Boundary terms in a cluster bound for the t–J model on the square lattice at n = 3/4

Spin-½ electrons move on an infinite two-dimensional lattice, and the operators c are projected so that no site is doubly occupied. The bond vectors, in the lattice basis, are (1,0), (0,1). Each site has four bonds.

  H = Σ_bonds [−t T_ij + J(S_i·S_j − (1/4) n_i n_j)],

with T_ij = Σ_σ (c†_iσ c_jσ + h.c.), n_i = n_i↑ + n_i↓ and S_i the spin at i. Here t = 1 and J = 0.4. There are n = 3/4 electrons per site, and e is the ground-state energy per site.

Take the cluster 01 02 10 11 12 21, with sites numbered 1 to 6 in that order. Sites are named by position, so 10 is the site at (1,0). Which equalities between the means of equivalent operators raise its lower bound on e most, starting from equal weights?

Bounds are rounded outwards (lower ones down, upper ones up). Gaps and percentages come from the printed numbers.

Averaging a ground state over the lattice's symmetries keeps its energy and gives equivalent terms equal means. So if a cluster operator h has the same total coefficient, for each type of term, as one cell of H − μ Σ n_i, then e − 0.75μ = ⟨h⟩, which is at least the lowest level λ of h over all sectors of particle number and Sᶻ. Each bound has its own best μ, and a cluster's means refer to a mixture of the lowest states of h with the right density. The cluster has the bonds 12 14 25 34 45 46. Equal weights give
  h = −(1/3)(T_12 + T_14 + T_25 + T_34 + T_45 + T_46) + (2/15)(S_1·S_2 + S_1·S_4 + S_2·S_5 + S_3·S_4 + S_4·S_5 + S_4·S_6) − (1/30)(n_1 n_2 + n_1 n_4 + n_2 n_5 + n_3 n_4 + n_4 n_5 + n_4 n_6) − μ[(1/6)(n_1 + n_2 + n_3 + n_4 + n_5 + n_6)],
and e ≥ −1.1212 at μ ≈ 2.03. The largest sector has 90 states. Some of the means that should agree are (uncertified)
  T_12 0.395, T_14 0.466, T_34 0.509;
  S_1·S_2 −0.263, S_1·S_4 −0.074, S_3·S_4 −0.111;
  n_1 n_2 0.526, n_1 n_4 0.380, n_3 n_4 0.418;
  n_1 0.746, n_2 0.754, n_3 0.840, n_4 0.575.

Upper bounds come from trial states. Uncorrelated sites, filled at random, have energy −0.1125. A Fermi sea with one fixed spin direction on each site (a net spin of 0.38 per site) gives e ≤ −0.6563. Separate strips holding 7/8 of the bonds, in matrix-product states of bond dimension 120, give e ≤ −0.7895. A gap is the distance from a lower bound to −0.7895, relative to the energy −0.1125 + 0.7895 = 0.6770 gained over the uncorrelated sites.

If operators F and G are equivalent in the lattice, a multiple of F − G may be added to h, and the best one forces ⟨F⟩ = ⟨G⟩. Below, operators are averaged over the permutations generated by (1 5)(3 6). We write S_ij = ½ c†_i σ c_j + h.c. (σ being the Pauli matrices). For the five types of operator whose means disagree most, among simple ones on up to three orbitals, imposing just the most violated relation gives
  n_3 − n_4, with mean 0.265: e ≥ −1.0796;
  n_3 T_46 − n_4 T_12, with mean 0.259: e ≥ −1.1083;
  n_3 n_6 − n_2 n_4, with mean 0.256: e ≥ −1.1035;
  T_24 − T_13, with mean 0.197: e ≥ −1.1157;
  n_3 T_24 − n_2 T_13, with mean 0.191: e ≥ −1.1153.
Each step below makes such trials and keeps the best, reoptimizing all coefficients. An arrow is a translation, and ~ another symmetry.
step | F | G | their sites | ⟨F⟩, ⟨G⟩ before | both after | lower bound | its rise as a share of the starting gap
1 | n_3 | n_4 | 10 → 11 | 0.840, 0.575 | 0.717 | −1.0796 | 13%
2 | S_3·S_14 | S_3·S_46 | 10 01 11 ~ 10 11 21 | −0.011, −0.400 | −0.122 | −1.0720 | 2.3%
3 | S_1·S_45 | S_1·S_25 | 01 11 12 ~ 01 02 12 | −0.044, −0.193 | −0.077 | −1.0418 | 9.1%
4 | S_2·S_4 | S_1·S_3 | 02 11 → 01 10 | −0.003, −0.187 | −0.043 | −1.0386 | 1.0%
5 | n_1 T_25 | n_2 T_14 | 01 02 12 ~ 02 01 11 | 0.426, 0.290 | 0.334 | −1.0363 | 0.7%
6 | S_1·S_24 | S_4·S_13 | 01 02 11 ~ 11 01 10 | −0.107, −0.166 | −0.128 | −1.0308 | 1.7%
7 | n_3 T_24 | n_2 T_13 | 10 02 11 ~ 02 01 10 | 0.178, 0.037 | 0.091 | −1.0241 | 2.0%
8 | S_4·S_15 | S_4·S_36 | 11 01 12 ~ 11 10 21 | −0.084, −0.193 | −0.123 | −1.0179 | 1.9%
9 | n_1 S_3·S_6 | n_3 S_5·S_6 | 01 10 21 ~ 10 12 21 | 0.025, −0.026 | 0.006 | −1.0147 | 1.0%
10 | S_3·S_56 | S_1·S_56 | 10 12 21 ~ 01 12 21 | 0.056, 0.013 | 0.032 | −1.0138 | 0.3%
11 | n_3 S_1·S_4 | n_3 S_4·S_6 | 10 01 11 ~ 10 11 21 | −0.084, −0.120 | −0.100 | −1.0129 | 0.3%
12 | n_1 n_3 | n_3 n_6 | 01 10 ~ 10 21 | 0.553, 0.519 | 0.548 | −1.0119 | 0.3%
13 | n_1 S_2·S_4 | n_4 S_3·S_6 | 01 02 11 ~ 11 10 21 | 0.021, −0.007 | 0.018 | −1.0110 | 0.3%
14 | n_3 S_5·S_6 | n_3 S_1·S_5 | 10 12 21 ~ 10 01 12 | 0.009, −0.041 | −0.011 | −1.0094 | 0.5%
15 | n_2 T_14 | n_3 T_46 | 02 01 11 ~ 10 11 21 | 0.340, 0.313 | 0.332 | −1.0090 | 0.1%

Steps 2, 3, 4, 5, 6, 7, 8, 9, 10, 11, 12, 13, 14 and 15 bring in operators that h did not contain. Rounded to three decimals, the final certificate, at μ = 1.698, adds to h
  0.489(n_3 − n_4) + 0.044(S_3·S_14 − S_3·S_46) + 0.114(S_1·S_45 − S_1·S_25) − 0.013(S_2·S_4 − S_1·S_3) + 0.116(n_1 T_25 − n_2 T_14) + 0.435(S_1·S_24 − S_4·S_13) + 0.132(n_3 T_24 − n_2 T_13) + 0.114(S_4·S_15 − S_4·S_36) + 0.16(n_1 S_3·S_6 − n_3 S_5·S_6) + 0.049(S_3·S_56 − S_1·S_56) + 0.11(n_3 S_1·S_4 − n_3 S_4·S_6) + 0.085(n_1 n_3 − n_3 n_6) + 0.119(n_1 S_2·S_4 − n_4 S_3·S_6) + 0.066(n_3 S_5·S_6 − n_3 S_1·S_5) + 0.033(n_2 T_14 − n_3 T_46).
With 0, 1, 2, … electrons the lowest levels are about 0.00, −1.25, −2.14, −2.252, −2.283, −2.283, −2.242. The proved minimum gives e ≥ −2.2827 + 1.698 × 0.75 = −1.0092. A separate certificate, not shown, has less rounded coefficients, and its own minimum over all particle numbers gives −1.0090.

Optimizing the weights of H's terms imposes 9 relations and gives −1.0423. Whole families add to that:
family | more relations | lower bound | share of that gap closed
+ S_k·S_ij | 18 | −1.0105 | 13%
+ n_k T_ij | 18 | −1.0173 | 10%
+ n_k S_i·S_j | 18 | −1.0238 | 7.3%
+ T_ij | 3 | −1.0371 | 2.1%
+ S_i·S_j | 3 | −1.0374 | 1.9%
+ n_i n_j | 3 | −1.0389 | 1.3%
+ n_k n_i n_j | 6 | −1.0389 | 1.3%
+ the families on up to two orbitals together | 9 | −1.0335 | 3.5%
+ the families on up to three orbitals together | 69 | −0.9957 | 18%
The single families' largest mismatches at the optimized weights are S_4·S_12 −0.048 against S_1·S_25 −0.131; n_4 T_36 0.082 against n_1 T_24 −0.046; n_1 S_2·S_4 0.029 against n_4 S_1·S_3 −0.069; T_36 0.132 against T_24 0.004; S_2·S_4 0.002 against S_1·S_3 −0.118; n_2 n_4 0.546 against n_3 n_6 0.509; n_1 n_2 n_4 0.346 against n_3 n_4 n_6 0.309.
The last row took 2 s from a warm start, and the 15 chosen relations reach 89% of its gain over their starting point.

The gap 0.2062 of the best bound splits among the terms of H by the difference of their uncertified means:
term | coefficient per site | mean in the bound | in the best trial state | part of the gap
T_ij | −2 | 0.3844 | 0.2927 | 0.183
S_i·S_j | 0.8 | −0.1518 | −0.1195 | 0.026
n_i n_j | −0.2 | 0.5269 | 0.5424 | −0.003

Result: −0.9957 ≤ e ≤ −0.7895, a gap of 30%. The lower bound comes from adding the families on up to three orbitals together, by a separate certificate that is not shown. The best mean-field energy found, −0.6563, is too high by 0.1332 to 0.3394.